Casimir inequalities for a spin-(½, 1, 1) Heisenberg strip with three sites and six squares per cell

Each cell n ∈ ℤ has spins aₙ, bₙ and cₙ of lengths ½, 1 and 1 (ħ = 1), and

H = Σₙ [aₙ·bₙ − aₙ·cₙ − aₙ·aₙ₊₁ + bₙ·bₙ₊₁ − bₙ·cₙ₊₁ − cₙ·bₙ₊₁].

Bound the ground-state energy per cell, e, in exact rationals by adding angular momenta.

Bounds and percentage ranges are rounded outwards (lower ends down, upper ends up). The gap and percentages come from the printed bounds.

Averaged over n, let x = ⟨aₙ·bₙ⟩, y = ⟨aₙ·cₙ⟩, z = ⟨aₙ·aₙ₊₁⟩, u = ⟨bₙ·bₙ₊₁⟩ and v = ⟨bₙ·cₙ₊₁ + cₙ·bₙ₊₁⟩/2, so that e = x − y − z + u − 2v. A block here is two groups of spins, with one coupling inside each and one between them. The pairs in a group of total length A add up to [A(A + 1) − Σs(s + 1)]/2, and groups of lengths A ≥ B have a scalar product in [−B(A + 1), AB]. A block's lowest level, averaged over its images under the lattice's symmetries, is a linear inequality on the means, and a linear program combines these.

Single bonds give x ≥ −1, y ≤ 1/2, z ≤ 1/4, u ≥ −2 and v ≤ 1, so e ≥ −1 − 1/2 − 1/4 − 2 − 2 = −23/4 = −5.75.

Blocks of three spins:
- b₂·(b₁ + b₃) ≥ −1×(2 + 1), so u ≥ −3/2 (the last optimum had −2).
Then e = x − y − z + u − 2v ≥ −1 − 1/2 − 1/4 − 3/2 − 2 = −21/4 = −5.25. An optimal point is x = −1, y = 1/2, z = 1/4, u = −3/2, v = 1.

Blocks of four spins:
- b₂·(b₁ + a₂ + b₃) ≥ −1×(5/2 + 1), so x + 2u ≥ −7/2 (was −4).
Then e = (1/2)x + (1/2)(x + 2u) − y − z − 2v ≥ −1/2 − 7/4 − 1/2 − 1/4 − 2 = −5. An optimal point is x = −1, y = 1/2, z = 1/4, u = −5/4, v = 1. Such blocks of five or six gain nothing in x, y, z, u and v alone.

Bring in the uncoupled p = ⟨aₙ·bₙ₊₁ + bₙ·aₙ₊₁⟩/2, which must cancel in the end:
- With a₁ + b₁ of length ½ or 3/2, −3 a₂·(a₁ + b₁) + a₁·b₁ is at least −3/4 − 1 = −7/4 or −9/4 + 1/2 = −7/4, so x − 3z − 3p ≥ −7/4.
- With a₂ + b₂ of length ½ or 3/2, (b₁ + b₃)·(a₂ + b₂) + 2 a₂·b₂ is at least −3/2 − 2 = −7/2 or −9/2 + 1 = −7/2, so x + u + p ≥ −7/4.
- With a₁ + b₂ of length ½ or 3/2, −3 c₁·(a₁ + b₂) + 2 a₁·b₂ is at least −3/2 − 2 = −7/2 or −9/2 + 1 = −7/2, so −3y − 3v + 2p ≥ −7/2.
Then e = (1/3)(x − 3z − 3p) + (1/3)(x + 2u) + (1/3)(x + u + p) + (1/3)(−3y − 3v + 2p) − v ≥ −7/12 − 7/6 − 7/12 − 7/6 − 1 = −9/2 = −4.5. An optimal point is x = −1, y = 1/2, z = −1/4, u = −5/4, v = 1, p = 1/2.

All two-group blocks of up to six among nine consecutive spins (ordered a₁, b₁, c₁, a₂, …), with 18 unknowns, stay at −9/2. The uncoupled p was picked with hindsight, by trying subsets of the means in this program's certificate.

From above, take products of blocks in which two groups at full length are coupled to their least total spin. The projection theorem gives the moments, and a bond between blocks has their product. Periods of 1, 2 and 3 cells were searched.
- Single spins, repeated every two cells: point a₁, c₁, b₂ up and b₁, a₂, c₂ down. Then x = −1/2, y = 1/2, z = −1/4, u = −1 and v = 1, so e ≤ −15/4 = −3.75.
- Pairs: nothing lower was found.
- Up to four spins: nothing lower was found.

Numerically, weighted clusters of 9 spins certify e ≥ −4.241 (0.4 s for the best cluster tried), and a matrix-product state of bond dimension 32 certifies e ≤ −4.104 (2 s). The gap between the rational bounds −9/2 and −15/4 is 0.750, about 18% of |e| ≈ 4.104. By the numerical bounds, the rational lower bound's own error is 34 to 53% of that gap.

The matrix-product state has x = −0.677, y = 0.446, z = −0.113, u = −1.170, v = 0.962 and p = 0.422 (uncertified). Its excess over −9/2, which includes its own error, is the sum of each inequality's slack times its multiplier:

inequality | slack | multiplier | product
x − 3z − 3p ≥ −7/4 | 0.146 | 1/3 | 0.049
x + 2u ≥ −7/2 | 0.483 | 1/3 | 0.161
x + u + p ≥ −7/4 | 0.325 | 1/3 | 0.108
−3y − 3v + 2p ≥ −7/2 | 0.120 | 1/3 | 0.040
v ≤ 1 | 0.038 | 1 | 0.038

These products, from the rounded means, add up to 0.396.